Certifying the spin gap of a C₂₂H₁₆ hydrocarbon with four hexagons in the Hubbard model

The molecule is C₂₂H₁₆, with the SMILES c1ccc(-c2cc3ccccc3cc2-c2ccccc2)cc1. Its 22 carbons, numbered in that order, have one π orbital each, and the 25 bonds are 1–2–…–20, 21–22, 1–22, 4–21, 5–14, 7–12 and 15–20. The Hamiltonian is H = −Σ tᵢⱼhᵢⱼ + U Σ nᵢ↑nᵢ↓, where hᵢⱼ = Σσ (c†ᵢσ cⱼσ + h.c.) hops along a bond. The hopping tᵢⱼ is 0.9 on 4–5 and 14–15, and 1 on the other bonds, with U = 1.

For 22 π electrons in this finite lattice model, E(M) is the lowest energy with Sᶻ = M, that is, with total spin at least M. Is the ground state a singlet, and by what margin?

Bounds are rounded outwards (lower ones down, upper ones up). Gaps and percentages come from the rounded numbers.

The Hückel levels are ±2.424, ±2.102, ±2.065, ±1.669, ±1.364, ±1.204, ±1.091, ±1 (twice), ±0.681 and ±0.561, so 22 free electrons close a shell below a gap of 1.122. Atoms 1, 3, 5, 7, 9, 11, 13, 15, 17, 19 and 21 form one sublattice, against 11 in the other, so Lieb's theorem gives S = 0, but not the size of the gap.

Free electrons have −30.32 at M = 0 and −29.20 at M = 1. With the interaction, matrix-product states of bond dimension 200 give E(0) ≤ −25.163 and E(1) ≤ −24.155.

The trial states suggest Δ = E(1) − E(0) ≈ 1.008, but a positive lower bound on Δ needs a lower bound on E(1) above −25.163. We minimize ⟨H⟩ over moments for which ⟨A†B⟩ is a positive semidefinite matrix, and verify the dual solution in interval arithmetic. The sector enters as ⟨A†Z⟩ = 0 for Z = Σnᵢ − 22 and, for M = 1, the total Sᶻ − 1. Moments are averaged over particle–hole conjugation and the eight permutations of the atoms that preserve H. Rung 0 draws A and B from 1, cᵢσ, nᵢ, nᵢ↑nᵢ↓, cᵢ↑cᵢ↓ and the spins Sᵢ, and each later rung adds a family, all together with adjoints, spin-rotated images and i ↔ j.

rung | added | moments | seconds | E(0) ≥ | E(1) ≥ | Δ ≥ | Δ ≤
0 | – | 391 and 679 | 0.8 | −30.320 | −29.198 | −4.035 | 6.165
1 | nᵢ↓cᵢ↑ on the 22 atoms | 511 and 920 | 1.3 | −25.414 | −24.691 | 0.472 | 1.259
2 | Sᶻᵢcⱼ↑ + S⁻ᵢcⱼ↓ on the 25 bonds | 1003 and 1937 | 8.8 | −25.290 | −24.434 | 0.729 | 1.135
3 | Sᶻᵢcₖ↑ + S⁻ᵢcₖ↓ on the 34 pairs i, k two bonds apart | 2238 and 4463 | 68 | −25.248 | −24.383 | 0.780 | 1.093

Rung 1 is the first to prove Δ > 0, and the last bracket is 31% as wide as the expected gap. So the ground state is a singlet, and these bounds put every other spin at least 0.780 higher. The differences of each rung's two lower bounds, 0.723, 0.856 and 0.865 from rung 1 on, are only estimates. At rung 2, a rotation-invariant mixture with only ⟨S²⟩ ≥ 2 has 1003 moments and gives E(1) ≥ −25.290, a loss of 0.856.

Some uncertified moments at rung 3, beside the symmetry-averaged trial states', are:

moment | M = 0, optimum | M = 0, trial | M = 1, optimum | M = 1, trial
⟨Sᶻ₁⟩ | 0.000 | 0.000 | 0.038 | 0.018
⟨Sᶻ₂⟩ | 0.000 | 0.000 | 0.005 | −0.002
⟨Sᶻ₃⟩ | 0.000 | 0.000 | 0.028 | 0.015
⟨Sᶻ₄⟩ | 0.000 | 0.000 | 0.021 | 0.005
⟨Sᶻ₅⟩ | 0.000 | 0.000 | 0.050 | 0.043
⟨Sᶻ₆⟩ | 0.000 | 0.000 | 0.153 | 0.204
⟨Sᶻ₇⟩ | 0.000 | 0.000 | 0.004 | −0.014
⟨Sᶻ₈⟩ | 0.000 | 0.000 | 0.118 | 0.163
⟨h₁₂⟩ | 1.301 | 1.305 | 1.261 | 1.291
⟨h₂₃⟩ | 1.331 | 1.333 | 1.348 | 1.346
⟨h₃₄⟩ | 1.231 | 1.237 | 1.153 | 1.199
⟨h₄₅⟩ | 0.692 | 0.681 | 0.813 | 0.759
⟨h₅₆⟩ | 1.351 | 1.370 | 1.059 | 0.974
⟨h₅,₁₄⟩ | 1.049 | 1.033 | 1.111 | 1.232
⟨h₆₇⟩ | 1.104 | 1.103 | 1.074 | 1.063
⟨h₇₈⟩ | 1.099 | 1.100 | 1.119 | 1.150

For other values of U the first rungs give these lower bounds on Δ.

U | E(0) ≤ | E(1) ≤ | difference | rung 1 | rung 2
2 | −20.723 | −19.856 | 0.867 | −0.400 | 0.224
4 | −14.148 | −13.617 | 0.531 | −1.739 | −0.693
8 | −7.922 | −7.694 | 0.228 | −2.180 | −1.072
16 | −4.104 | −3.995 | 0.109 | −1.451 | −0.705